Raising a lower bound a few Pauli strings at a time: two S–H σ bonds of hydrogen sulfide with its S–H2 and S–H3 bonds stretched to 3.40 Å

Hydrogen sulfide (H₂S, SMILES S), with its S–H2 and S–H3 bonds stretched from 1.33 to 3.40 Å. We keep 4 electrons in 4 atom-centred combinations of RHF/cc-pVDZ orbitals, and freeze the other 14. They are 1 = p(S→H2), 2 = s(H2), 3 = p(S→H3), 4 = s(H3).

We keep only the states in which each of the orbital pairs (1, 2) and (3, 4) holds one up and one down electron. Each electron is then a qubit, which is 0 in the first orbital of its pair and 1 in the second. Qubits 1 and 2 are the pairs' up electrons, and 3 and 4 their down electrons. Leaving out states can only raise the energy, so a lower bound for these qubits is not one for the whole active space. In Pauli strings, with rounded coefficients in millihartree and without its constant or any very small terms, H is defined as the average of this sum and its image under the exchange of qubits 1 ↔ 3 and 2 ↔ 4:
−54 X1 − 39 Z1 − 54 X2 − 39 Z2 − 6 X1Z2 − 6 Z1X2 + 92 Z1Z2 + 3 X1X3 + 7 X1Z3 + 182 Z1Z3 − 7 X1Z4 − 7 Z1X4 + 104 Z1Z4 + 3 X2X4 + 7 X2Z4 + 182 Z2Z4

E₀ is the lowest eigenvalue of this H. Its energy is linear in the moments, the expectation values of Pauli strings. As H is real, we can take the state to be real, so that strings with an odd number of Y's have moment zero. We also average the state over the exchange, so that a string and its image have the same moment. Minimizing ⟨H⟩ over all values of the moments that meet a chosen set of necessary conditions is a semidefinite program, and gives a lower bound (the moment or sum-of-squares hierarchy, or bootstrap).

The conditions that we impose are:
- Box bounds: every moment is within ±1.
- The square O†O has ⟨O†O⟩ ≥ 0 for every real combination O of the operators in a chosen basis, so that their moment matrix ⟨A†B⟩ is positive semidefinite. The basis can hold 1 and any string, times i if it has an odd number of Y's. Products follow from X² = Y² = Z² = 1, XY = iZ, YZ = iX and ZX = iY. A moment enters the program when it first appears in H or in a condition, so a larger basis can bring new unknowns. So we test a candidate on the known part of its matrix, leaving out the operators whose products with it are new moments.

This H is small enough to diagonalize, so we do that first. To make a trial state, we take the main kets of the exact lowest state, and optimize and round their amplitudes. This trial state, which we don't normalize, gives an upper bound. Its kets give the qubits in order, with Z = 1 on 0 and Z = −1 on 1.
ψ = 200|1100⟩ + 200|0011⟩ + 15|1000⟩ + 15|0100⟩ + 15|0010⟩ + 15|1110⟩ + 15|0001⟩ + 15|1101⟩ + 15|1011⟩ + 15|0111⟩ + 13|0110⟩ + 13|1001⟩ + 3|1010⟩ + 3|0101⟩
Its energy is U ≈ −383.690. By the gap we mean U minus the lower bound, and by a gain or loss a rise or fall of the lower bound. We also use E₀ to judge our progress and decide when to stop.

We start with these operators in the basis:
Basis: 1, X1, iY1, Z1, X2, iY2, Z2, X3, iY3, Z3, X4, iY4, Z4
The bound is then −396.54.

At each step we look for single operators or small groups that would rule out the current minimizer, and shortlist them, mainly by cheap estimates that use ψ. We try each candidate by solving again, and keep the one that raises the bound most per operator. Those that we show or work through are picked afterwards: the winner, and a sample that favours large gains and violations. Choices are made before rounding, and ties or very near ties are broken arbitrarily. Gains, losses and computed bounds follow from the rounded gaps, so a very small gain or loss shows as zero. Moments, matrix entries, weights and other diagnostics are each rounded from unrounded values, so they can disagree in the last digits, or show as zero when small. Numbers are computed in floating point unless they are called proved. Proved bounds are rounded outwards, and the windows between them come from the printed numbers. By the minimizer we mean the optimal moments, taken near their analytic centre if they aren't unique.

The dual solution is a certificate: it writes ⟨H⟩ as the bound plus nonnegative terms, such as weighted squares. A term's slack is its value in ψ, so the slacks add up to the gap and show where the bound, or ψ, falls short. In a tight certificate, an operator's square can therefore have a large weight only if the operator nearly annihilates ψ. A certificate's split into squares isn't unique, so squares that we quote in different places can come from different splits.

Step 1. The gap is 12.85. We try 51 candidates, and show 12.
(a) The minimizer has ⟨X1X3⟩ = −0.89 (0.15 in ψ; coefficient 3 in ⟨H⟩, counting every term with this moment), ⟨Y1Y3⟩ = 0.82 (0.13 in ψ; coefficient 0 in ⟨H⟩) and ⟨Z1Z3⟩ = −0.97. For O = iY1 − X1Z3 + 0.9 Z1X3,
⟨O†O⟩ = 2.81 + 2⟨Z1Z3⟩ + 1.8⟨X1X3⟩ − 1.8⟨Y1Y3⟩ = 2.81 − 1.94 − 1.60 − 1.48 = −2.21, against 0.89 in ψ.
Adding X1Z3 and Z1X3 would bring in 4 new moments. They gain 5.36, and separately they gain 5.36 and 5.36.
(b) The minimizer has ⟨X1⟩ = 0.24. For O = X1 + X3 − Z1Z3 − 1.2,
⟨O†O⟩ = 4.44 + 2⟨X1X3⟩ − 4.8⟨X1⟩ + 2.4⟨Z1Z3⟩ = 4.44 − 1.78 − 1.15 − 2.33 = −0.82, against 1.6 in ψ.
Adding Z1Z3 would bring in the new moments ⟨Z1X2Z3⟩ and ⟨Z1Z2Z3⟩. It gains 5.49.
Gains from other candidates: iX1Y3 and iY1X3 → 5.34; X1Z3 → 5.36; Z1X3 → 5.36; iY1Z4 → 1.77; Z2X4 → 5.36; Z2Z4 → 5.49; X3Z4 → 1.59; iY1Z2Z3 → 1.39; iZ1Z2Y3 → 1.47; iY1Z3Z4 → 1.47.
We keep Z1Z3. To see why Z1Z3 and the constant go together, note that Z1Z3|1100⟩ = −|1100⟩. So this ket of ψ is annihilated by Z1Z3 + 1. Its square averages to 0.045 in ψ, against 1.0 for Z1Z3 alone. The new certificate has Z1Z3 in the square of Z1Z3 − 0.15 X1 + 0.02 iY1 + 0.02 iY3 + 1.04 + …, with weight 65, and its cross terms with Z1Z3 supply 5.2 of the coefficient 7 of ⟨X1Z3⟩ in ⟨H⟩.

If a square averages to −v at the minimizer, forcing it up to zero should raise the bound by about kv²/2, where k is its stiffness. A new operator often gains more than that, since it allows other squares too. One extra solve gives the stiffness of every square: 1/k = gᵀ(∇²Φ)⁻¹g, where g is the gradient of that average with respect to the independent moments, and Φ = −μ Σ log det is the interior-point solver's barrier, summed over the blocks and scalar inequalities, at the central path's point with μ = gap/200. These estimates can be a poor guide, so we leave them out of a step's table, or its set of worked examples, if that has an estimate far above the gap.

Step 2. The gap is 7.36. We try 50 candidates, and show 13.
(a) The minimizer has ⟨X2X4⟩ = −0.90 (0.15 in ψ; coefficient 3 in ⟨H⟩), ⟨X2⟩ = 0.22 and ⟨Z2Z4⟩ = −0.96. For O = X2 + X4 − Z2Z4 − 1.2,
⟨O†O⟩ = 4.44 + 2⟨X2X4⟩ − 4.8⟨X2⟩ + 2.4⟨Z2Z4⟩ = 4.44 − 1.80 − 1.06 − 2.30 = −0.72, against 1.6 in ψ.
Adding Z2Z4 would bring in the new moments ⟨X1Z2Z4⟩, ⟨Z1Z2Z4⟩ and ⟨Z1Z2Z3Z4⟩, and give the enlarged matrix the lowest eigenvalue −0.19, whose eigenvector's square has stiffness 470, which suggests a gain of 8.5, except that a gain can't exceed the gap. It gains 5.12.
(b) The minimizer has ⟨Y2Y4⟩ = 0.79 (0.13 in ψ; coefficient 0 in ⟨H⟩). For O = X2 − iY2Z4 + 0.9 X4,
⟨O†O⟩ = 2.81 + 2⟨Z2Z4⟩ + 1.8⟨X2X4⟩ − 1.8⟨Y2Y4⟩ = 2.81 − 1.92 − 1.62 − 1.42 = −2.15, against 0.89 in ψ.
Adding iY2Z4 would bring in the new moments ⟨Y1Y2Z4⟩ and ⟨Y1Z2Y4⟩, and give eigenvalue −0.82 and stiffness 64, so we expect 22, except that a gain can't exceed the gap. It gains 4.75.
Gains from other candidates: Z1X4 → 1.54; iX2Y4 → 4.73; iX2Y4 and iY2X4 → 4.74; X2Z4 → 4.81; iY2X4 → 4.73; iZ2Y4 → 4.75; iY1Z2Z3 → 0.52; X2Z3X4 → 1.17; X2Z3X4 and Y2Z3Y4 → 4.56; Y2Z3Y4 → 1.68; Z2Z3X4 → 1.20.
We keep Z2Z4. Note that Z2Z4|1100⟩ = −|1100⟩. So this ket of ψ is annihilated by Z2Z4 + 1. Its square averages to 0.045 in ψ, against 1.0 for Z2Z4 alone. The new certificate has Z2Z4 in the square of Z2Z4 − 0.16 X2 + 0.03 iY2 + 0.03 iY4 + 1.03 + …, with weight 55, and its cross terms with Z2Z4 supply 5.5 of the coefficient 7 of ⟨X2Z4⟩ in ⟨H⟩.

Step 3. The gap is 2.237. We try 50 candidates, and show 7.
Terms with most slack, taking at most one from each block: the square of iY1 + iY2 − iY3 − iY4 + … with weight 0.22 has 0.8.
The minimizer has ⟨Y2Y4⟩ = 0.73 (0.13 in ψ; coefficient 0 in ⟨H⟩) and ⟨Z1Z2⟩ = 0.93. For O = iY2 + 0.8 Z1X2 − 0.6 iY4,
⟨O†O⟩ = 2 − 1.6⟨Z1Z2⟩ − 1.2⟨Y2Y4⟩ = 2.00 − 1.49 − 0.88 = −0.37, against 0.30 in ψ.
Adding Z1X2 would bring in the new moments ⟨Z1X2X3⟩, ⟨Z1X2X4⟩ and ⟨Z1X2Z4⟩, and give eigenvalue −0.34 and stiffness 6.3, so we expect 0.36. It gains 0.857.
Other candidates:
add | lowest eigenvector of the enlarged matrix | eigenvalue −v | eigenvector's square in ψ | k | kv²/2 | gain
X1Z2 | 0.6 iY1 + 0.5 X1Z2 − 0.4 iY3 − 0.3 iY4 + … | −0.34 | 0.27 | 6.3 | 0.36 | 0.857
iX1Y3 | 0.8 Z1 + 0.4 iX1Y3 + 0.3 Z4 − 0.3 Z2 + … | −0.26 | 0.14 | 40 | 1.4 | 0.995
iY1X3 | 0.8 Z3 + 0.4 iY1X3 + 0.3 Z2 − 0.3 Z4 + … | −0.26 | 0.14 | 40 | 1.4 | 0.995
X3Z4 | 0.6 iY3 + 0.5 X3Z4 − 0.4 iY1 − 0.3 iY2 + … | −0.34 | 0.27 | 6.3 | 0.36 | 0.857
iY1Z2Z4 | 0.6 iY1 + 0.5 iY1Z2Z4 − 0.4 iY4 + 0.3 Z4 + … | −0.10 | 0.14 | 94 | 0.47 | 0.538
Z1Y2Y4 | 0.7 Z1 − 0.4 Z1Y2Y4 + 0.3 Z4 − 0.3 Z2 + … | −0.26 | 0.15 | 40 | 1.4 | 0.609
We keep iX1Y3.

Step 4. The gap is 1.242. We try 50 candidates, and show 13.
Terms with most slack: the square of Z3 + 0.86 Z1 + 0.58 Z2 + 0.58 + … with weight 21 has 0.52.
(a) The minimizer has ⟨Y2Y4⟩ = 0.68 (0.13 in ψ; coefficient 0 in ⟨H⟩), ⟨Z1Z2⟩ = 0.95, ⟨X1Y2Y3⟩ = 0.36 and ⟨Y1Y2X3⟩ = −0.33. For O = iY4 − 0.7 iY2 − 0.7 iZ1Z2Y4 + 0.4 iX1Y3,
⟨O†O⟩ = 2.14 − 1.4⟨Y2Y4⟩ − 1.4⟨Z1Z2⟩ + 0.8⟨Y1Y2X3⟩ − 0.56⟨X1Y2Y3⟩ = 2.14 − 0.95 − 1.33 − 0.26 − 0.20 = −0.60, against 0.42 in ψ.
Adding iZ1Z2Y4 would bring in 4 new moments, and give eigenvalue −0.32 and stiffness 37, so we expect 1.9, except that a gain can't exceed the gap. It gains 0.507.
(b) The minimizer has ⟨Z1Z4⟩ = −0.95. For O = Z2 + 0.8 Z3 + 0.6 iX2Y4,
⟨O†O⟩ = 2 + 1.6⟨Z1Z4⟩ − 1.2⟨Y2Y4⟩ = 2.00 − 1.52 − 0.82 = −0.34, against 0.30 in ψ.
Adding iX2Y4 would bring in the new moments ⟨Y1X2Y4⟩, ⟨Y1Y2X4⟩ and ⟨Y1Y2X3X4⟩, and give eigenvalue −0.24 and stiffness 24, so we expect 0.69. It gains 0.721.
Gains from other candidates: iY2X3, iX1X2Y4 and iY1Y2Y4 → 0.467; X2Z4 → 0.499; iY2X4 → 0.721; iZ1Y2Z4 → 0.488; iX1X3Y4 → 0.072; X1Y3Y4 → 0.135; iY1Z3Z4 → 0.153; iY2Z3Z4 → 0.509; iZ2Z3Y4 → 0.487; iX1Y2Y3Y4 → 0.078; X1Y2Y3Z4 → 0.123.
We keep iX2Y4.

Step 5. The gap is 0.521. We try 52 candidates, and show 11.
Terms with most slack: the square of Z1 + Z2 + Z3 + Z4 + … with weight 47 has 0.25.
(a) The minimizer has ⟨X1X2⟩ = −0.81 (0.02 in ψ; coefficient 0 in ⟨H⟩), ⟨Y1Y2⟩ = −0.11 and ⟨Z1Z2⟩ = 0.96. For O = X1Z2 + 0.8 iY1 + 0.7 iY2,
⟨O†O⟩ = 2.13 − 1.6⟨Z1Z2⟩ + 1.4⟨X1X2⟩ + 1.12⟨Y1Y2⟩ = 2.13 − 1.54 − 1.13 − 0.12 = −0.66, against 0.61 in ψ.
Adding X1Z2 would bring in 4 new moments, and give eigenvalue −0.45 and stiffness 0.23, so we expect 0.023. It gains 0.074.
(b) The minimizer has ⟨Z1Z4⟩ = −0.97 and ⟨Z2Z4⟩ = −0.98. For O = Z2X3 + Z2X4 − 0.7 iY3 − 0.7 iY4,
⟨O†O⟩ = 2.98 + 2⟨X1X2⟩ + 1.4⟨Z1Z4⟩ + 1.4⟨Z2Z4⟩ + 0.98⟨Y1Y2⟩ = 2.98 − 1.62 − 1.36 − 1.37 − 0.11 = −1.48, against 0.30 in ψ.
Adding Z2X3 and Z2X4 would bring in 9 new moments, and give eigenvalue −0.55 and stiffness 0.31, so we expect 0.047. They gain 0.289, and separately they gain 0.079 and 0.105.
Gains from other candidates: Z1X2 → 0.074; iY1Z3 → 0.104; iZ1Y3 → 0.104; iY2Z3 → 0.103; iZ2Y4 → 0.104; X3X4 → 0.046; iX3Y4, Z1Y3Y4 and X1Y2Y3Z4 → 0.121; iY3Z4 → 0.068; iZ2Z3Y4 → 0.048.
We keep Z2X3 and Z2X4. The new certificate has Z2X3 in the square of Z2Z4 + 0.25 Z2 − 0.21 Z2X3 + 1.16 + …, with weight 14, and its cross terms with Z2X3 supply −6.6 of the coefficient −7 of ⟨X1Z4⟩ in ⟨H⟩.

Step 6. The gap is 0.232. We try 50 candidates, and show 8.
add | eigenvector | −v | in ψ | k | kv²/2 | gain
Z1X3 | 0.6 Z1X3 − 0.5 iX2Y4 − 0.4 iY3 − 0.3 Z2X3 + … | −0.15 | 0.038 | 0.53 | 0.006 | 0.015
iZ1Y4 | 0.5 iZ1Y4 − 0.5 X4 − 0.4 Z2 + 0.3 Z1Z3 + … | −0.034 | 0.014 | 12 | 0.007 | 0.093
X2Z3 | 0.5 iY2 − 0.5 X2Z3 + 0.4 Z1 + 0.4 + … | −0.027 | 0.0072 | 110 | 0.040 | 0.062
Z3X4 | 0.6 Z3X4 − 0.4 Z1 + 0.3 Z2Z4 − 0.3 Z1Z3 + … | −0.030 | 0.014 | 89 | 0.040 | 0.047
Z2Z3X4 | 0.5 Z2Z3X4 + 0.5 X4 − 0.4 Z1 + 0.4 Z2 + … | −0.036 | 0.016 | 23 | 0.015 | 0.092
X1Y2Z3Y4 | 0.5 X1Y2Z3Y4 − 0.5 Z3 − 0.4 Z2X3 − 0.3 iX2Y4 + … | −0.23 | 0.012 | 0.19 | 0.005 | 0.014
iZ1Y2Z3Z4 | 0.5 Z3 − 0.5 X2 − 0.4 iZ1Y2Z3Z4 + 0.4 + … | −0.026 | 0.014 | 81 | 0.027 | 0.083
iZ1Z2Z3Y4 | 0.5 Z1 − 0.5 X4 − 0.4 iZ1Z2Z3Y4 + 0.4 + … | −0.026 | 0.014 | 81 | 0.027 | 0.076
We keep iZ1Y4. The new certificate has iZ1Y4 in the square of Z1 + 0.75 Z2Z4 + 0.18 iZ1Y4 + 0.81 + …, with weight 23.

Step 7. The gap is 0.139. We try 51 candidates, and show 7.
add | eigenvector | −v | in ψ | k | kv²/2 | gain
iY3X4 | 0.7 Z2 + 0.5 Z4 − 0.3 Z2X4 + 0.014 iY3X4 + … | −0.00016 | 0.00077 | 1300 | <0.001 | 0.004
Z3X4 | 0.4 Z3X4 − 0.4 X4 + 0.3 Z2 + 0.3 Z2Z4 + … | −0.0030 | 0.0065 | 230 | 0.001 | 0.010
iX1X2Y4 | 0.5 iX1X2Y4 + 0.4 iY3 + 0.4 iX2Y4 + 0.4 Z2 + … | −0.15 | 0.009 | 0.089 | 0.001 | 0.010
Z1X2X4 | 0.7 iX2Y4 − 0.6 Z1X2X4 + 0.3 Z2X3 + 0.2 iZ1Y4 + … | −0.054 | 0.018 | 4.5 | 0.007 | 0.019
Z1X2Z4 | 0.6 Z4 + 0.4 Z1X2Z4 − 0.4 Z3 + 0.4 X2 + … | −0.0090 | 0.0070 | 51 | 0.002 | 0.018
Z2Z3Z4 | 0.5 Z2Z3Z4 + 0.4 iY4 + 0.4 Z3 − 0.3 Z2X4 + … | −0.0011 | 0.00046 | 1100 | 0.001 | 0.021
X1Y2Z3Y4 | 0.5 X1Y2Z3Y4 − 0.5 Z3 − 0.4 Z2X3 − 0.4 iX2Y4 + … | −0.16 | 0.009 | 0.084 | 0.001 | 0.009
We keep Z2Z3Z4. Note that Z2Z3Z4|1100⟩ = −Z3|1100⟩. So this ket of ψ is annihilated by Z2Z3Z4 + Z3. Its square averages to 0.045 in ψ, against 1.0 for Z2Z3Z4 alone. The new certificate has Z2Z3Z4 in the square of Z3 + 0.72 Z4 + 0.71 Z2 + 0.59 Z2Z3Z4 + …, with weight 22.

With 8 operators added, the bound is −383.808 and the gap is 0.118. We stop here, because little is left to gain in this way.

Putting every allowed operator into the basis would leave a gap of 0.069.

To see which of the first 6 choices still matter, we take each out of the final basis in turn:
operators | gain when added | loss if removed now
Z1Z3 | 5.49 | 1.182
Z2Z4 | 5.12 | 0.271
iX1Y3 | 0.995 | 0.040
iX2Y4 | 0.721 | 0.057
Z2X3, Z2X4 | 0.289 | 0.173
iZ1Y4 | 0.093 | 0.028

A cheaper search takes the candidate with the highest score per operator at each step, without trying the others. Let −v be the lowest eigenvalue that the candidate's block would have at the minimizer, and s the average in ψ of that eigenvector's square. From the same start, each score picks up to 8 operators, and stops sooner if it finds no candidate that fits. These are its picks, and the gap after each:
By the violation v: X1Z3 and Z1X3 → 7.49; iX2Y4 and iY2X4 → 2.698; Z1X4 → 2.508; Z1X2Z3 → 2.261; iY1X3 → 1.819; Z1Z3X4 → 1.796.
By the relative violation v/(v + s): iY1Z3 → 7.67; Z1Z3 → 7.14; iY2Z4 → 2.316; Z2Z4 → 1.223; iZ1Y4 → 0.654; iZ2Z3Y4 → 0.434; Z2X4 → 0.379; iY2X4 → 0.363.
By their product v²/(v + s): iX1Y3 and iY1X3 → 7.51; iX2Y4 and iY2X4 → 2.688; iX2Y3, Y1Z2Y3 and Z1Y2Y3 → 2.287; Z2Z4 → 1.512.
By the estimate kv²/2, capped at gap × v/(v + s): iY1Z3 → 7.67; X2Z4 → 2.933; Z2Z3 → 2.151; Z3Z4 → 1.026; iZ1Y3 → 0.768; Y1Y3 → 0.411; Z1Z3Z4 → 0.256; Z1Z4 → 0.175.
The search above left 0.118 after 8 operators.

The sum-of-squares certificate for the conditions that we chose, rounded to rational numbers and verified in exact arithmetic, proves E₀ ≥ −383.809. These are some of its main squares:
weight | operator | slack
82 | Z3 + 0.92 Z1 + 0.3 Z4 + 0.24 Z2 + … | 0.056
47 | iY4 − 0.96 Z2X4 − 0.21 Z1 + 0.16 Z2Z3Z4 + … | 0.015
22 | Z2Z4 + 0.34 Z1 − 0.32 Z2Z3Z4 + 0.71 + … | 0.017
19 | Z1Z3 − 0.14 X3 + 0.14 iZ1Y4 + 1.04 + … | 0.018
14 | Z4 + 0.76 Z2 + 0.33 Z2Z3Z4 + 0.18 iY3 + … | 0.009
3.6 | Z1 − 0.75 Z2 − 0.26 Z2Z3Z4 + 0.15 iY2 + … | 0.002
Note that Z3|1100⟩ = −Z1|1100⟩. So this ket of ψ is annihilated by Z3 + Z1. Its square averages to 0.045 in ψ, against 1.0 for Z3 alone.

With the trial state, we have proved −383.809 ≤ E₀ ≤ −383.689, a window of 0.120. Our earlier diagonalization gave E₀ ≈ −383.759, so the lower bound is off by 0.050 and the upper by 0.070.